An infinite GaS-type layer of InO, with a cell of 6.2 bohr and model ions

The sheet has two axes of 6.2 bohr at 120°, and each cell holds In at ±(0, 0, 2.05) and O at (1/3, 2/3, 3.95), (1/3, 2/3, −3.95), given as two fractions of those axes and a height z in bohr. The atoms are clamped model ions, with Z = 3, r_c = 1.1 for In, and Z = 6, r_c = 0.55 for O. They repel as point charges, and attract an electron by −Z[erf(2r/r_c + 2) + erf(2r/r_c − 2)]/2r. Electrons, N = 18 per cell, move in all of three-dimensional space with kinetic energy p²/2 and repulsion 1/r (atomic units). Bound the ground-state energy per cell, e, in the limit of large periodic supercells.

Bounds are rounded outwards (lower ones down, upper ones up). Gaps and percentages come from the printed numbers.

From below. Replace the repulsion by erf(r/s)/r with s = 1.3, which is smaller and has a positive Fourier transform. Its energy then lies above its tangent at any reference charge (Onsager). Neutralize each ion by Gaussian clouds ∝ exp(−r²/w²), with the charges In 1.6 (w = 2.3) + 1.4 (w = 2.9); O 3.4 (w = 1.2) + 2.6 (w = 1.3). The electrons become independent, and a cloud of charge q adds q erf(r/√(w² + s²))/r to its ion's potential, which makes it short-ranged:

r | 0.4 | 0.8 | 2 | 4
In | 0.90 | 0.32 | −0.47 | −0.039
O | 0.40 | −3.2 | −0.35 | −0.0025

The constants per cell are −N/(s√π) = −7.812 for the electrons' self-energy, −21.204 for the clouds', and 2.491 from the leftover repulsions Σqq′ erfc(d/√(w² + w′² + s²))/d between sites at distance d. They come from these pairs, at unrounded d:

pair | d | number per cell | energy
In–O | 4.053 | 6 | 1.864
In–In | 4.100 | 1 | 0.298
In–In | 6.200 | 6 | 0.219
O–O | 6.200 | 6 | 0.002
In–O | 6.987 | 6 | 0.033
others | – | – | 0.075

Neumann walls can only lower the levels, so cut space at a centred slab of thickness 16. Outside it the potential exceeds −0.0049, so nothing there lies below the Fermi level, −0.140. Each screened ion's potential is negative from the walls on, so adding its mirror images lowers the potential inside and makes it periodic. Those bands are certified with 3891 cosine and plane waves, where a Schur complement for the others costs 0.018, and on 81 k-points, where concavity in k costs 0.051. With both allowances they sum to at least −8.187, and the occupied ones, with all but the farthest waves' part of that complement, are:

band | parity | near k = 0 | sampled range | electrons | energy
1 | even in z | −1.134 | −1.134 to −1.126 | 2 | −2.258
2 | odd in z | −1.134 | −1.134 to −1.126 | 2 | −2.257
3 | even in z | −0.391 | −0.391 to −0.343 | 2 | −0.731
4 | odd in z | −0.281 | −0.341 to −0.281 | 2 | −0.635
5 | even in z | −0.202 | −0.304 to −0.202 | 2 | −0.543
6 | odd in z | −0.200 | −0.293 to −0.200 | 2 | −0.494
7 | even in z | −0.202 | −0.263 to −0.202 | 2 | −0.475
8 | odd in z | −0.200 | −0.233 to −0.200 | 2 | −0.449
9 | even in z | −0.164 | −0.164 to −0.140 | 2 | −0.294
The energies total −8.136. Concavity, the farthest waves and rounding take off another 0.051.

From above. Take Bloch orbitals that vanish on the walls (3740 waves, periodic parts frozen around each of 25 k-points). Confining the electric field to the slab can only raise its energy (Thomson), which bounds the electrostatics by an Ewald sum over mirror images, whose cores only repel. The freezing damps exchange at separation r by no more than a factor 1 − (r/14)², and what lies beyond is negative and dropped.

trial state | kinetic | ions and Hartree ≤ | exchange ≤ | e ≤ | time
unpolarized | 12.099 | −34.129 | −6.078 | −28.10 | 87 s

The lower bound depends on the clouds as follows, each with its own s. The sums list the three constants in the order above, and gaps are relative to the trial state's exchange energy.

clouds | s | constants + bands | e ≥ | gap to −28.10, over 6.078 | time
points (w = 0) | 1.9 | −5.345 − 26.725 + 0.073 − 6.952 | −38.95 | 179% | 28 s
In 3 (w = 2.6); O 6 (w = 1.3) | 1.3 | −7.812 − 20.645 + 2.531 − 8.811 | −34.74 | 109% | 31 s
In 1.6 (w = 2.3) + 1.4 (w = 2.9); O 3.4 (w = 1.2) + 2.6 (w = 1.3) | 1.3 | −7.812 − 21.204 + 2.491 − 8.187 | −34.72 | 109% | 49 s

At fixed clouds, s trades two losses, measured here in the best trial state: the dropped repulsion erfc(r/s)/r, mirror images included, and the energy of the density's fluctuations about its mean.

s | dropped repulsion | fluctuations | constants + bands | e ≥
0.59 | 0.592 | 11.6 | −17.213 − 24.664 + 1.880 − 2.386 | −42.39
0.91 | 1.42 | 6.08 | −11.160 − 23.228 + 2.093 − 3.942 | −36.24
1.3 | 2.83 | 3.34 | −7.812 − 21.204 + 2.491 − 8.187 | −34.72
1.6 | 4.15 | 2.30 | −6.347 − 19.639 + 2.916 − 12.389 | −35.46
2 | 6.10 | 1.51 | −5.078 − 17.695 + 3.658 − 18.316 | −37.44

The walls can also be moved in. The spreads are the electrons' uncertified rms z.

slab | potential outside ≥ | e ≥ (Neumann) | spread | e ≤ (Dirichlet) | spread
13 | −0.14 | −34.90 | 3.74 | −27.84 | 3.58
14 | −0.045 | −34.77 | 3.71 | −28.01 | 3.61
16 | −0.0049 | −34.72 | 3.68 | −28.10 | 3.65

So −34.72 ≤ e ≤ −28.10, a gap of 0.368 per electron. Per cell it is 109% of the trial exchange energy and 24% of the upper bound's size. Narrowing the slab to 13 costs 0.18 below and 0.26 above. At s = 1.3 the two losses make up 42.7% and 50.5% of the gap, and the band sum's allowances 1.0%, which leaves 5.8% for the rest.